Thermal correlation of the spin-½ Heisenberg ferromagnet on the square lattice with two types of bond at T = 12

The infinite square lattice has sites A and B in each cell (x,y). With a bare letter meaning cell 0, the bonds of type 1 are the translates of A–A(0,1), A–B and A–B(−1,0); those of type 2 are the translates of B–B(0,1). Each site has Pauli matrices σ = (X, Y, Z), and H is the sum of −σᵢ·σⱼ over bonds of type 1 and −(1/2) σᵢ·σⱼ over bonds of type 2. Bound ⟨Z₁Z₂⟩, where spin 1 is on A and spin 2 is on A(0,1), in any equilibrium state at temperature T = 12 that has all of H's symmetries.

Bounds are rounded outwards (lower ones down, upper ones up), unless marked "about". Gaps come from the printed numbers.

In equilibrium no local operator a can lower the free energy, which gives the energy–entropy balance ⟨a†[H,a]⟩/T ≥ ⟨a†a⟩ ln(⟨a†a⟩/⟨aa†⟩). The right side is convex, and so at least its tangent (1 + t)⟨a†a⟩ − c⟨aa†⟩ whenever c ≥ eᵗ.

Number the nearby sites 3 = A(0,−1), 4 = B, 5 = B(−1,0), 6 = A(0,2), 7 = B(0,1), 8 = B(−1,1). Then [H, Z₁] = 2iY₁X₂ + 2iY₁X₃ − 2iX₁Y₂ − 2iX₁Y₃ + 2iY₁X₄ − 2iX₁Y₄ + 2iY₁X₅ − 2iX₁Y₅, and so on. Symmetry, with complex conjugation, reduces the averages needed below to m₁ = ⟨Z₁Z₂⟩, m₂ = ⟨Z₁Z₄⟩, m₃ = ⟨Z₂Z₃⟩ and m₄ = ⟨Z₂Z₄⟩. Each inequality is scaled to whole numbers.

For a lower bound:
a = X₁X₂ − Y₁Y₂ has ⟨a†a⟩ = 2 + 2m₁, ⟨aa†⟩ = 2 + 2m₁ and ⟨a†[H,a]⟩ = 16m₁ + 32m₂ + 8m₃ + 16m₄, and with t = 0, c = 1 gives 2m₁ + 4m₂ + m₃ + 2m₄ ≥ 0.
a = X₂ − X₁ − iY₁Z₂ has ⟨a†a⟩ = 3 − 6m₁, ⟨aa†⟩ = 3 + 2m₁ and ⟨a†[H,a]⟩ = −8 + 44m₁ + 32m₂ − 8m₃ − 16m₄, and with t = 1/4, c = 9/7 gives −47 + 1154m₁ + 224m₂ − 56m₃ − 112m₄ ≥ 0.
The positive operator (1 − X₁X₄)(1 − Y₁Y₄) gives 1 − 3m₂ ≥ 0.
Added with weights 53, 1, 141, these make 94 + 1260m₁ + 13m₂ − 3m₃ − 6m₄ ≥ 0. As no m exceeds 1 in size, m₁ ≥ −29/315, about −0.092.

For an upper bound:
a = X₁X₂ + Y₁Y₂ + Z₁Z₂ has ⟨a†a⟩ = 3 − 6m₁, ⟨aa†⟩ = 3 − 6m₁ and ⟨a†[H,a]⟩ = 24m₁ + 48m₂ − 24m₃ − 48m₄, and with t = 0, c = 1 gives m₁ + 2m₂ − m₃ − 2m₄ ≥ 0.
a = X₂ − X₁ + iY₁Z₂ − iZ₁Y₂ has ⟨a†a⟩ = 4 + 4m₁, ⟨aa†⟩ = 4 − 12m₁ and ⟨a†[H,a]⟩ = 16 + 40m₁ + 48m₂ + 8m₃ + 16m₄, and with t = 1, c = 11/4 gives 13 − 113m₁ + 12m₂ + 2m₃ + 4m₄ ≥ 0.
The positive operator (1 − X₁X₄)(1 − Y₁Y₄) gives 1 − 3m₂ ≥ 0.
Added with weights 2, 1, 5, these make 18 − 111m₁ + m₂ ≥ 0. As no m exceeds 1 in size, m₁ ≤ 19/111, about 0.171.

Imposing this for every a on k connected sites, at 12 equally spaced t up to ±0.6875, with stationarity and positive density matrices on k + 1 sites, is a semidefinite program. Gaps are relative to a 14-site cluster's uncertified 0.075.
k | shapes of k sites | unknown averages | m₁ ≥ | m₁ ≤ | gap | time
1 | 2 | 3 | −0.337 | 0.334 | 895% | 0.1 s
2 | 3 | 8 | 0.012 | 0.115 | 137% | 0.2 s
3 | 6 | 70 | 0.041 | 0.104 | 84% | 3 s

At k = 3, the range is [−0.667, 0.334] without the balance inequalities, [0.034, 0.175] with only the negative t, [0.037, 0.104] with only the positive t, and [0.039, 0.105] with four t up to ±0.5625. Leaving out stationarity changes neither end by as much as 0.001. At other temperatures, with the t spaced to suit, it is [0.018, 0.023] at T = 48, [0.031, 0.048] at T = 24, [0.025, 0.211] at T = 6 and [−0.026, 0.313] at T = 3.